34 particles with the screened vortex repulsion K₀(2r) in a periodic 2D cell

34 identical classical particles lie in a periodic cell of area 34, which is a 1 : √3 rectangle. They and their images interact by v(r) = K₀(2r). Enclose e₀, the least value of the energy per particle e.

Bounds, including those on the frustration, are rounded outwards (lower ones down, upper ones up). Gaps come from the printed bounds.

The edges are 4.431, 7.674, and the wave exp(2πik·x) with indices (n₁ n₂) has k² = q/58.89, where q = 3n₁² + n₂². Take Ewald's split v = s + w with s = ∫ exp(−τr²) exp(−1/τ) dτ/(2τ) over τ > π, and let a hat denote the Fourier transform. Then e = b + ½ Σ s(r) + ½ Σ m ŵ(k). The first sum is over a particle's partners and images, averaged over particles, and the second over k ≠ 0, with m = |Σ exp(2πik·x)|²/1156. The constant is b = [ŵ(0) − w(0)]/2 = 0.355735. Both sums are nonnegative, so e₀ ≥ 0.3557.

A Bravais lattice fits if its reciprocal basis has integer indices with determinant ±34. The best found are:
basis | q | first three r (partners) | ½ Σ s | ½ Σ m ŵ | e, at most
(4 −3) (2 7) | 57, 61 | 0.984 (2), 1.018 (2), 1.379 (2) | 0.0086323 | 0.0093234 | 0.37370
(1 7) (5 1) | 52, 76 | 0.94 (2), 1.136 (2), 1.194 (2) | 0.00891 | 0.00965 | 0.37430
(4 −2) (1 8) | 52, 67 | 0.94 (2), 1.067 (2), 1.373 (2) | 0.009393 | 0.010175 | 0.37531
(4 −1) (2 8) | 49, 76 | 0.912 (2), 1.136 (2), 1.257 (2) | 0.01014 | 0.01102 | 0.37690
The best of 304 numerical descents is lower by 0.00203. A particle's nearest partners average 0.29 at 0.94–0.96, 0.12 at 0.97, 1.12 at 0.99–1.03, 3.18 at 1.05–1.10, 0.12 at 1.12 and 0.24 at 1.14, and its verified energy gives e₀ ≤ 0.37167.

Following Delsarte and Yudin, move a function g(x) = Σ g_k cos(2πk·x)/34 from the first sum to the second. Both stay nonnegative if g lies below s summed over images and g_k ≥ −ŵ(k), and the bound rises by [g₀ − g(0)]/2. Linear programs find g, and Taylor bounds on boxes prove the inequality. Gaps are relative to the 0.0159 between b and the upper bound. Unused waves have g_k = 0, so their ½ Σ m ŵ is dropped, which is listed for the best trial on the same scale. The relaxed (dual) optimum can give an unused wave an impossible m ≤ −0.002, and the first with k² < 5.5 is named.
q up to | waves | lower bound | gap | dropped | violated | seconds
19 | 36 | 0.3568 | 94% | 52% | m(2 3) = −0.82 | 0.1
39 | 74 | 0.3614 | 65% | 50% | m(3 4) = −0.68 | 0.2
64 | 120 | 0.36400 | 48% | 9.0% | m(1 9) = −0.054 | 0.4
129 | 238 | 0.37009 | 9.9% | under 0.1% | m(2 11) = −0.17 | 0.5
196 | 364 | 0.37029 | 8.7% | under 0.1% | m(1 14) = −0.12 | 0.9
292 | 532 | 0.37030 | 8.6% | under 0.1% | m(5 15) = −0.063 | 1.6
So 0.37030 ≤ e₀ ≤ 0.37167.

Some waves of the best certificate, with m averaged over those related by symmetry (uncertified; 0 means zero within the solvers' tolerance):
indices | number | q | k | ŵ | ŵ + g_k | m, relaxed | m, trial
(0 1) | 2 | 1 | 0.130 | 0.928 | 0.941 | 0 | 6×10⁻⁶
(1 0) | 2 | 3 | 0.226 | 0.648 | 0.658 | 0 | 9×10⁻⁷
(0 2) | 2 | 4 | 0.261 | 0.553 | 0.561 | 0 | 9×10⁻⁷
(2 4) | 4 | 28 | 0.690 | 0.0451 | 0.0364 | 0 | 0.0023
(0 7) | 2 | 49 | 0.912 | 0.00908 | 0.00338 | 0 | 8×10⁻⁶
(4 1) | 4 | 49 | 0.912 | 0.00908 | 0.00227 | 0 | 1×10⁻⁵
(1 7) | 4 | 52 | 0.940 | 0.00734 | 0.00200 | 0 | 6×10⁻⁶
(3 5) | 4 | 52 | 0.940 | 0.00734 | 0.00168 | 0 | 0.0033
(4 2) | 4 | 52 | 0.940 | 0.00734 | 0.0013 | 0 | 0.0011
(4 3) | 4 | 57 | 0.984 | 0.00518 | 0.00042 | 0 | 0.071
(2 7) | 4 | 61 | 1.018 | 0.00393 | 0 | 0.051 | 0.23
(3 6) | 4 | 63 | 1.034 | 0.00343 | 0 | 0.084 | 0.53
(0 8) | 2 | 64 | 1.042 | 0.00321 | 0 | 0.28 | 0.0001
(4 4) | 4 | 64 | 1.042 | 0.00321 | 0 | 0.49 | 0.051
(1 8) | 4 | 67 | 1.067 | 0.00262 | 0 | 0.15 | 0.0048
(4 5) | 4 | 73 | 1.113 | 0.00176 | 0 | 0.24 | 0.0041
(5 0) | 2 | 75 | 1.129 | 0.00154 | 8.1×10⁻⁶ | 0 | 0.0002
(2 8) | 4 | 76 | 1.136 | 0.00144 | 0 | 0.027 | 0.088
(3 7) | 4 | 76 | 1.136 | 0.00144 | 0 | 0.024 | 0.0067
(5 1) | 4 | 76 | 1.136 | 0.00144 | 0 | 0.14 | 0.25
(5 2) | 4 | 79 | 1.158 | 0.00119 | 0 | 0.032 | 0.069
Over all waves, and from unrounded values, the trial's ½ Σ (ŵ + g_k) m is 61% of the gap, with 12% from (2 4), and its pairs' s − g is the rest.

The infinite triangular crystal has e = 0.36994. This cell provably frustrates it, by between 0.00036 and 0.0018 per particle.